A lower bound from overlapping impurity models for a C₂₂H₁₄ hydrocarbon with four hexagons and one heptagon in the Hubbard model

The molecule is C₂₂H₁₄, with the SMILES C1=C2C=C3C=CC=CC3=CC2=CC2=CC=CC3=CC=CC1=C23. Its 22 carbons, numbered in that order, have one π orbital each, and the 26 bonds are 1–2–…–22, 1–21, 2–11, 4–9, 13–22 and 17–22. The Hamiltonian is H = −t Σ hᵢⱼ + U Σ nᵢ↑nᵢ↓, where hᵢⱼ = Σσ (c†ᵢσ cⱼσ + h.c.) hops along a bond. Here t = 1 and U = 2, so energies are in units of t.

We bound E₀, the lowest energy of this finite lattice model with 22 π electrons, by writing H as small impurity models plus free electrons.

Bounds are rounded outwards (lower ones down, upper ones up). Gaps and their percentages come from the printed numbers.

The Hückel levels are −2.504, −2.303, −1.877, −1.791, −1.426, −1.379, −1.100, −1.092, −1, −0.618, −0.084, 0.139, 0.759, 0.768, 1, 1.211, 1.303, 1.597, 1.618, 1.969, 2.399 and 2.412, so 22 free electrons close a shell below a gap of 0.223. The best determinant found, which breaks spin symmetry with |n↑ − n↓| up to 0.48, gives −19.478 and a matrix-product state of bond dimension 320 gives E₀ ≤ −20.787. The difference, 1.309, serves as the correlation energy.

Let P be the spin-summed density matrix of free electrons at a temperature τ. For τ = 0.5, the best of seven tried for single atoms, the chemical potential is 0.004 and the occupations, each rounded from its full value, are 1.99, 1.98, 1.95 (×2), 1.89, 1.88, 1.80 (×2), 1.76, 1.55, 1.09, 0.87, 0.36 (×2), 0.24, 0.16, 0.14, 0.08 (×2), 0.04 and 0.02 (×2). In P, atom i is tied to just one other orbital, its bath fᵢ ∝ Σ Pᵢⱼcⱼ over j ≠ i. Since 2n↑n↓ = (n − 1)² + (n − 1), we take from H, for each atom, the two-orbital piece (nᵢ − 1)² − vΣσ(c†ᵢσfᵢσ + h.c.) + a(nᵢ − 1) + b(Σσ f†ᵢσfᵢσ − 1), with fᵢ normalized. What remains has no interaction, and the lowest energies of all the parts add up to a lower bound, although the fᵢ overlap. A piece's lowest energy is taken over all electron numbers. Below, fᵢ is row i of 100P, rounded and without its smallest entries, for the first of the equivalent atoms; v, a and b are tuned; and the slack is the piece's mean in the symmetry-averaged trial state less its bound.

atoms | fᵢ ∝ | v | a | b | energy ≥ | slack
1, 12 | 51c₂ + 51c₂₁ − 7c₁₂ − 7c₁₉ − 6c₄ − 6c₁₀ − 6c₁₃ − 5c₁₇ | 0.43 | −0.09 | −0.09 | −0.4948 | 0.156
2, 11 | 52c₃ + 51c₁ + 44c₁₁ − 12c₉ − 7c₅ − 7c₂₀ − 6c₁₃ − 6c₂₂ + 4c₇ + 3c₁₈ | 0.6 | 0.01 | 0.02 | −0.8001 | 0.069
3, 10 | 52c₂ + 52c₄ − 14c₁₀ − 7c₆ − 7c₂₁ − 6c₁₂ − 3c₈ | 0.4 | −0.07 | −0.05 | −0.4435 | 0.107
4, 9 | 52c₃ + 51c₅ + 46c₉ − 15c₇ − 12c₁₁ − 6c₁ | 0.62 | −0.06 | −0.06 | −0.8371 | 0.067
5, 8 | 58c₆ + 51c₄ − 17c₈ − 7c₂ − 3c₁₀ | 0.45 | −0.05 | −0.05 | −0.5296 | 0.065
6, 7 | 58c₅ + 56c₇ − 15c₉ − 7c₃ + 4c₁₁ | 0.48 | −0.03 | −0.05 | −0.5825 | 0.060
13, 21 | 51c₁₂ + 51c₁₄ + 46c₂₂ − 14c₁₆ − 7c₁₀ − 6c₁ − 6c₂ − 5c₂₀ − 3c₁₈ | 0.6 | −0.06 | −0.07 | −0.8001 | 0.072
14, 20 | 58c₁₅ + 51c₁₃ − 14c₁₇ − 7c₁₁ − 5c₂₁ + 4c₁₉ | 0.44 | −0.05 | −0.04 | −0.5122 | 0.093
15, 19 | 58c₁₄ + 58c₁₆ − 14c₂₂ − 7c₁₂ − 7c₁₈ + 4c₂₀ | 0.58 | −0.02 | −0.02 | −0.7632 | 0.045
16, 18 | 58c₁₅ + 51c₁₇ − 14c₁₃ − 7c₁₉ + 3c₁₁ − 3c₂₁ | 0.41 | −0.05 | −0.04 | −0.4605 | 0.088
17 | 51c₁₆ + 51c₁₈ + 48c₂₂ − 14c₁₄ − 14c₂₀ − 5c₁ − 5c₁₂ | 0.71 | −0.01 | −0.02 | −1.0055 | 0.051
22 | 48c₁₇ + 46c₁₃ + 46c₂₁ − 14c₁₅ − 14c₁₉ − 6c₂ − 6c₁₁ | 0.55 | −0.05 | −0.06 | −0.7084 | 0.088

The 22 pieces add up to at least −14.1611. H's one-body matrix less theirs has eigenvalues e = −1.1756, −0.9098, −0.5835, −0.4694, −0.2172, −0.2019, −0.0335, −0.0160, 0.0558, 0.0579, 0.0631, 0.0656, 0.0659, 0.0682, 0.1102, 0.2774, 0.3757, 0.5303, 0.5598, 0.8534, 1.2353 and 1.2682, and the remainder is Σ e(n − 1) over those orbitals. With 22 electrons Σ e(n − 1) is at least −8.841, so E₀ ≥ −8.841 − 14.1611 = −23.0021. The 22 pieces' slacks add up to 1.783, which is 80% of the 2.2151 between this and the upper bound. The pieces take so much hopping that the gap at the Fermi level shrinks from 0.223 to almost nothing in the remainder.

With P unrounded, τ sets how far the baths reach. A piece can also be a bond with its baths (orthogonalized to it and each other), any one-body terms and tuned shares of U. Each bound is found and verified in about 0.3 s for atoms and 1.8 s for bonds, and gaps are shares of the correlation energy.

τ | neighbours' share of Σ Pᵢⱼ², i ≠ j | E₀ ≥ from 22 atoms | gap | E₀ ≥ from 26 bonds | gap
0.1 | 87% | −23.561 | 212% | −22.270 | 113%
0.2 | 89% | −23.220 | 186% | −22.113 | 101%
0.3 | 91% | −23.031 | 171% | −21.985 | 92%
0.5 | 95% | −22.922 | 163% | −21.830 | 80%
0.7 | 97% | −23.047 | 173% | −21.803 | 78%
1 | 99% | −23.334 | 195% | −21.871 | 83%
2 | 99.9% | −23.801 | 230% | −22.074 | 98%

Without baths, the bounds and gaps are −30.275 (725%) for atoms, −27.855 (540%) for bonds, −24.841 (310%) for triples and −22.873 (159%) for connected sets of four. At best, −21.803 ≤ E₀ ≤ −20.787. At other U, the best of those temperatures give:

U | best determinant | E₀ ≤ | τ | E₀ ≥ from atoms | gap | τ | E₀ ≥ from bonds | gap
1 | −24.838 | −25.195 | 0.3 | −26.201 | 282% | 0.1 | −25.707 | 143%
4 | −11.619 | −14.264 | 1 | −17.944 | 139% | 1 | −15.765 | 57%
8 | −6.129 | −8.047 | 2 | −11.692 | 190% | 2 | −9.326 | 67%